Moment hierarchy for a compass–Heisenberg-type model on a six-coordinated trigonal net, K = (1, 1), J = 0.5

Spins 1/2 with Pauli matrices σ = (X, Y, Z) sit on an infinite six-coordinated trigonal net. Its 3D cell has three sites (A1 to A3), and A2(0,−1,0) is A2 shifted by (0,−1,0) cells. Each cell's nine bonds form two symmetry classes:
class 1, K₁ = 1: x-bonds A1–A2(0,−1,0), A1–A3(1,−1,0), A2–A3(1,0,1); y-bonds A1–A2(1,1,0), A1–A3, A2–A3(−1,−1,1) (making separate nets)
class 2, K₂ = 1: z-bonds A1–A2, A1–A3(0,−1,0), A2–A3(0,−1,1) (making chains)
H = Σ K σᵞᵢσᵞⱼ + J Σ σᵢ·σⱼ counts each bond once, with J = 0.5. Here γ is the bond's own axis. Bound the ground-state energy per site, e.

Bounds and proved ranges are rounded outwards (lower ends down, upper ends up). Gaps and percentages come from the printed numbers.

Let k₁, k₂ be the means of ⟨σᵞσᵞ⟩ over each class and c₁, c₂ those of ⟨σ·σ⟩ over each class. Then e = 2k₁ + k₂ + c₁ + 0.5 c₂. A symmetry that permutes the bonds' axes permutes X, Y and Z with them, by a rotation that includes time reversal if the permutation is odd. One bond is diagonal in Bell states, with levels −2.5, −0.5, 1.5, 1.5. Term by term, e ≥ −3 × 2.5 = −7.5000.

Any state bounds e from above. These repeat a unit along the given cell vectors, perhaps with commuting or disjoint gates on top, so that interval arithmetic can evaluate them on the infinite lattice.
optimized unit | repeated by | e ≤
six unentangled spins | (1,0,0) (0,1,0) (0,0,2) | −2.5 + 10⁻⁶
six spins with 18 commuting gates exp(−iθSᶻSᶻ), one a bond, in local axes | (1,0,0) (0,1,0) (0,0,2) | −2.9665
one 12-site cluster | (1,2,0) (1,0,0) (0,0,2) | −2.7066
one 12-site cluster joined by three 4-site gates | (1,2,0) (1,0,0) (0,0,2) | −2.8485

The matrix ⟨P†Q⟩ over any list of operators is positive semidefinite in every state. A ground state averaged over symmetries keeps its energy, so entries can be equated under translations and 6 point operations, and many vanish or coincide by spin symmetries and time reversal. Optimizing over the remaining entries, or moments, is a semidefinite program, whose dual certificate is verified in interval arithmetic. The list is centred on A1, with 1 included, and reach is the sum of an operator's sites' distances from the centre, in bonds. For example, with A1, A2(0,−1,0), A3, A2 as sites 0 to 3, the matrix's real part includes
P \ Q | X₀ | X₁ | X₂ | iZ₀Y₂ | iZ₀Y₃
X₀ | 1 | k₁ | ⟨X₀X₂⟩ | k₁ | ⟨Y₀Y₃⟩
X₁ | k₁ | 1 | ⟨X₁X₂⟩ | 0 | 0
X₂ | ⟨X₀X₂⟩ | ⟨X₁X₂⟩ | 1 | −⟨Z₀Z₂⟩ | 0
iZ₀Y₂ | k₁ | 0 | −⟨Z₀Z₂⟩ | 1 | ⟨Y₂Y₃⟩
iZ₀Y₃ | ⟨Y₀Y₃⟩ | 0 | 0 | ⟨Y₂Y₃⟩ | 1

rung | operators added (how many) | moments | e ≥ | relative gap to −2.9665 | uncertified k₁, k₂, c₁, c₂ | seconds
1 | X, Y, Z to reach 1 (21); H's own bond strings to reach 1 (18) | 27 | −3.7542 | 27% | −0.52, −0.49, −1.49, −1.48 | <0.1
2 | X, Y, Z to reach 4 (705) | 1394 | −3.7542 | 27% | −0.52, −0.49, −1.49, −1.48 | 8
3 | other Pauli strings on bonds to reach 1 (36) | 1394 | −3.1840 | 7.3% | −0.43, −0.43, −1.25, −1.26 | 8
4 | H's own bond strings to reach 3 (108) | 2984 | −3.1840 | 7.3% | −0.43, −0.43, −1.25, −1.26 | 16

Starting from rung 3's −3.1840, each group of operators is either dropped or extended by one shell:
operators | e ≥ if dropped | next reach (how many) | moments | e ≥ if extended
X, Y, Z | −3.7542 | not run | – | –
H's own bond strings | −3.1840 | 3 (108) | 2984 | −3.1840
other Pauli strings on bonds | −3.7542 | not run | – | –

Rung 3 raises the −7.5000 found by hand to −3.1840, with a separate certificate that isn't printed. So −3.1840 ≤ e ≤ −2.9665, which is 0.4665 to 0.6840 below the unentangled state's −2.5. Diagonalizing 12 sites with periods (2,0,0) (0,2,0) (0,0,1) gives an uncertified −2.0406, which the upper bound rules out for the infinite lattice. Minimizing and maximizing a mean under rung 3 and e ≤ −2.9665 bounds it too.
symmetry-averaged mean | rung 4, uncertified | best trial state | proved range
k₁ | −0.435 | −0.512 | −0.587 to −0.131
k₂ | −0.434 | −0.185 | −0.930 to −0.039
c₁ | −1.252 | −1.144 | not run
c₂ | −1.256 | −1.230 | −1.639 to −0.591

At other values of J, rung 3 and a state with commuting gates, its repeating unit and angles chosen afresh for each row, give these bounds, beside the rung's uncertified means:
J | e ≥ | e ≤ | relative gap | k₁ | k₂ | c₁ | c₂
−0.1 | −1.3758 | −1.1868 | 16% | −0.43 | −0.52 | 0.09 | −0.24
0.1 | −1.7094 | −1.5692 | 8.9% | −0.46 | −0.45 | −1.14 | −1.14
0.3 | −2.4352 | −2.2646 | 7.5% | −0.44 | −0.44 | −1.24 | −1.24
0.7 | −3.9377 | −3.6709 | 7.3% | −0.43 | −0.43 | −1.26 | −1.26
0.9 | −4.6933 | −4.3765 | 7.2% | −0.43 | −0.43 | −1.26 | −1.26
1.3 | −6.2071 | −5.7893 | 7.2% | −0.43 | −0.43 | −1.26 | −1.27